Three pairs in 10 levels with a shell gap, with repulsive pairing

A grain has 10 twofold levels at ε₁, …, ε₁₀ = 0, 1, 2, 5, 6, 7, 8, 9, 10, 11. With b_i† creating a pair in level i and n_i = b_i†b_i = 0 or 1, H = Σ 2ε_i n_i − Σ G_ij b_i†b_j, where G_ij = −3 for all i and j. Bound the lowest energy E of 6 electrons that are all paired (120 states).

After allowing for any numerical error, bounds are rounded outwards (lower ones down, upper ones up). Gaps come from the printed numbers.

The best single filling of three levels gives E ≤ 6 + 9 = 15. Second-order perturbation theory lowers that by 3²/6 + 3²/8 + 3²/8 + 3²/10 + … (21 terms) ≈ 15.125, to −0.125, which the bounds below show to be under E. ⟨H⟩ is linear in the positive matrix P_ij = ⟨b_i†b_j⟩ of trace 3, and a single pair's energies are ≥ 0.55, 2.74, 5.50, 10.65, …, so E ≥ 3·0.55 = 1.65. Yang's cap of 3·8/10 = 12/5 on P's eigenvalues gives E ≥ (12/5)·0.55 + (3/5)·2.74 ≥ 2.96.

Projected BCS gives E ≤ 9.957 and diagonalization gives E ≤ 9.638, a gain of 5.362 on the single filling, and gaps are shares of that. Minimizing ⟨H⟩ under more and more conditions that every state obeys (⪰ 0 marks a Gram matrix) gives lower bounds:
(1) P ⪰ 0, ⟨n_i⟩ ≤ 1 and Σ⟨n_i⟩ = 3 (55 moments, 5 s): E ≥ 5.999, gap 68%. This optimum has |P(1,2)| = 0.50, above √((1 − ⟨n₁⟩)(1 − ⟨n₂⟩)) = √((1 − 1.00)(1 − 1.00)), which (2) forbids.
(2) Holes, ⟨b_i b_j†⟩ ⪰ 0 (55 moments, 30 ms): E ≥ 9.552, gap 1.6%.
(3) Positive density matrices for all 45 sets of two levels (100 moments, 0.1 s): E ≥ 9.552, no gain to these digits.
(4) ⟨n_i n_j⟩ ⪰ 0 and Σ_j ⟨n_i n_j⟩ = 3⟨n_i⟩ (100 moments, 0.2 s): E ≥ 9.573, gap 1.2%.
(5) The 20 matrices ⟨m b_i†b_j + (1 − m) b_j b_i†⟩ ⪰ 0, with m = n_k or 1 − n_k and i, j ≠ k (100 moments, 0.2 s): E ≥ 9.573, no gain to these digits.
(6) Both halves of (5) separately, with Σ_(k≠i,j) ⟨n_k b_i†b_j⟩ = 2 P_ij for i ≠ j (460 moments, 0.4 s): E ≥ 9.606, gap 0.60%.
At (5), dropping (2) gives 9.513, (3) gives 9.552 and (4) gives 9.552.

Some of the moments at some of these optima (uncertified), beside the trial states':
optimum | (1) | (2) | (4) | (6) | projected BCS | diagonalization
⟨n₁⟩ | 1.00 | 0.95 | 0.95 | 0.95 | 0.96 | 0.95
⟨n₂⟩ | 1.00 | 0.94 | 0.94 | 0.94 | 0.95 | 0.94
⟨n₃⟩ | 1.00 | 0.93 | 0.92 | 0.93 | 0.95 | 0.93
⟨n₄⟩ | 0.00 | 0.06 | 0.06 | 0.06 | 0.04 | 0.05
⟨n₅⟩ | 0.00 | 0.04 | 0.04 | 0.04 | 0.03 | 0.04
⟨n₆⟩ | 0.00 | 0.03 | 0.03 | 0.03 | 0.02 | 0.03
⟨n₇⟩ | 0.00 | 0.02 | 0.02 | 0.02 | 0.02 | 0.02
⟨n₁₀⟩ | 0.00 | 0.01 | 0.01 | 0.01 | 0.01 | 0.01
P(3,1) | −0.50 | 0.05 | 0.05 | 0.05 | 0.05 | 0.05
P(3,2) | −0.50 | 0.06 | 0.05 | 0.05 | 0.05 | 0.06
P(3,4) | 0.00 | −0.16 | −0.18 | −0.17 | −0.12 | −0.15
P(3,5) | 0.00 | −0.12 | −0.13 | −0.12 | −0.10 | −0.12
P(3,10) | 0.00 | −0.06 | −0.06 | −0.05 | −0.06 | −0.06
P's top eigenvalue | 1.50 | 1.23 | 1.22 | 1.22 | 1.18 | 1.21

So E is 9.606 to 9.638, with the lower bound from step (6), whose own certificate isn't printed. Other sectors are bounded by separate runs of step (6) and of the trial states. With levels 3 and 4 blocked by single electrons (energy 2 + 5) and two pairs in the rest, the total is 11.754 to 11.763. Breaking that pair changes the energy by 2.116 to 2.157, against 3 without interaction. With levels 2 and 4 blocked by single electrons (energy 1 + 5) and two pairs in the rest, the total is 12.635 to 12.644. Breaking that pair changes the energy by 2.997 to 3.038, against 4 without interaction.